Completing the square for Li₃H₄¹²⁺ as a centred square bipyramid

Nucleus 1 (charge 3) is at (0,0,0); nuclei 2–5 (charge 1) are at height z = 0, 1 from the z axis, at azimuths 0°, 90°, 180° and 270°; nucleus 6 (charge 3) is at (0,0,0.8); nucleus 7 (charge 3) is at (0,0,−0.8). They are held fixed. An electron in ℝ³, at distances r₁, …, r₇ from them, has H = −½Δ − 3/r₁ − 1/r₂ − 1/r₃ − 1/r₄ − 1/r₅ − 3/r₆ − 3/r₇ in atomic units. We bound its ground energy E from below by an inequality that holds point by point.

Bounds are rounded outwards (lower ones down, upper ones up). Gaps, and the percentages of them closed, come from the printed numbers.

For any real vector field F, ‖∇ψ + Fψ‖² ≥ 0 shows that E is at least the infimum of W = V + ½div F − ½|F|², V being H's potential. With unit vectors uᵢ pointing away from the nuclei, div uᵢ = 2/rᵢ. So F = 3u₁ + u₂ + u₃ + u₄ + u₅ + 3u₆ + 3u₇ cancels V exactly, but reaches |F| = 13 far away and proves only E ≥ −84.5.

The point group D₄h makes the sites within {2–5} and {6,7} equivalent. The distances are
site | to 1 | to 2 | to 3 | to 4 | to 5 | to 6 | to 7
1 | 0 | 1 | 1 | 1 | 1 | 0.8 | 0.8
2 | 1 | 0 | 1.41 | 2 | 1.41 | 1.28 | 1.28
6 | 0.8 | 1.28 | 1.28 | 1.28 | 1.28 | 0 | 1.6

Keep those cusps but let F = Σ fᵢuᵢ weaken with tᵢ = rᵢ/(rᵢ + 1). Then V + ½div F = Σ [(fᵢ − Zᵢ)/rᵢ + ½uᵢ·∇fᵢ], Zᵢ being the charges. Tuning the coefficients, and then searching among round ones nearby, gives
f₁ = 3 − 1.5t₁ − 1.5t₁² − 1.5t₁(t₂+t₃+t₄+t₅) + 3t₁(t₆+t₇),
f₂ = 1 − 2.5t₂ − 7t₂t₁ − t₂(t₃+t₅) + 4.5t₂t₄ + 2.5t₂(t₆+t₇),
f₆ = 3 − 5.5t₆ − 5t₆² + 9t₆t₁ + 0.5t₆(t₂+t₃+t₄+t₅) + 0.5t₆t₇,
and the others by symmetry. Far away every t is 1, so Σ fᵢ = 0 + 4×(−1) + 2×4 = 4 and W = −8. At some nearer points, in floating point, with W from the two rounded columns before it:
point | all tᵢ | all fᵢ | V + ½div F | ½F² | W
midway 1–6 | 0.29 0.52 0.52 0.52 0.52 0.29 0.55 | 2.27 0.42 0.42 0.42 0.42 2.13 0.56 | −13.552 | 0.871 | −14.423
midway 1–2 | 0.33 0.33 0.53 0.60 0.53 0.49 0.49 | 2.31 0.75 0.49 −0.18 0.49 1.21 1.21 | −10.849 | 4.827 | −15.676
midway 2–6 | 0.39 0.39 0.54 0.61 0.54 0.39 0.57 | 2.08 0.53 0.24 −0.32 0.24 1.98 0.98 | −10.827 | 5.529 | −16.356
midway 2–3 | 0.41 0.41 0.41 0.61 0.61 0.52 0.52 | 2.13 0.55 0.55 −0.21 −0.21 1.42 1.42 | −9.740 | 6.559 | −16.299
1 beyond 2, seen from the centroid | 0.67 0.50 0.69 0.75 0.69 0.68 0.68 | 1.43 0.12 −0.31 −1.16 −0.31 2.14 2.14 | −4.756 | 7.284 | −12.040
At a nucleus W stays finite, but can depend on the direction of approach: −15.93 at 1, −14.33 ± 2.14 at 2 and −16.10 ± 0.39 at 6. The lowest value that a search finds is −16.732, at the distances 0.31, 1.2, 1.2, 0.81, 0.81, 0.86, 0.86 from the nuclei. Points prove nothing between them, so interval arithmetic covers space, up to symmetry, with about 40000 boxes, and proves W ≥ −16.74 in all of them and beyond. Hence E ≥ −16.74.

W is concave in the coefficients, so tuning them is a convex problem. The proved floors below come from unrounded coefficients, tuned with a penalty on their size and a margin far away to spare boxes; the last column is the optimum without those, on sample points and uncertified. If ten million boxes give no proof, the penalty is raised, and the table counts only the last try. Gaps are measured from the top of −16.145 ≤ E ≤ −16.129, which 19 Sturmian shells give in 2.3 s.
terms in fᵢ | coefficients | E ≥ | gap/(−E) | boxes | time | optimum
tᵢ | 3 | −20.1 | 25% | 3000 | 0.5 s | −19.8
up to tᵢ² | 6 | −19 | 18% | 30000 | 0.6 s | −18.9
up to tᵢ⁴ | 12 | −17.5 | 8.5% | 6000000 | 18 s | −17.4
up to tᵢ², tᵢtⱼ | 15 | −16.39 | 1.6% | 4000000 | 44 s | −16.26
up to tᵢ³, tᵢtⱼ | 18 | −16.34 | 1.3% | 7000000 | 71 s | −16.22
up to tᵢ⁴, tᵢtⱼ, tᵢ²tⱼ, tᵢtⱼ² | 39 | −16.26 | 0.81% | 9000000 | 90 s | −16.15

From the optimum −18.9, two more powers of tᵢ close 54% of the gap, and the products tᵢtⱼ instead close 95%. Leaving out one product and its symmetric partners lowers the optimum −16.26 to −16.33 for t₂t₆ (1.28 apart), −16.31 for t₁t₂ (1 apart) and −16.29 for t₁t₆ (0.8 apart), but widens the fourth row's optimal gap by under a fifth for t₂t₃ (1.41 apart), t₂t₄ (2 apart) or t₆t₇ (1.6 apart).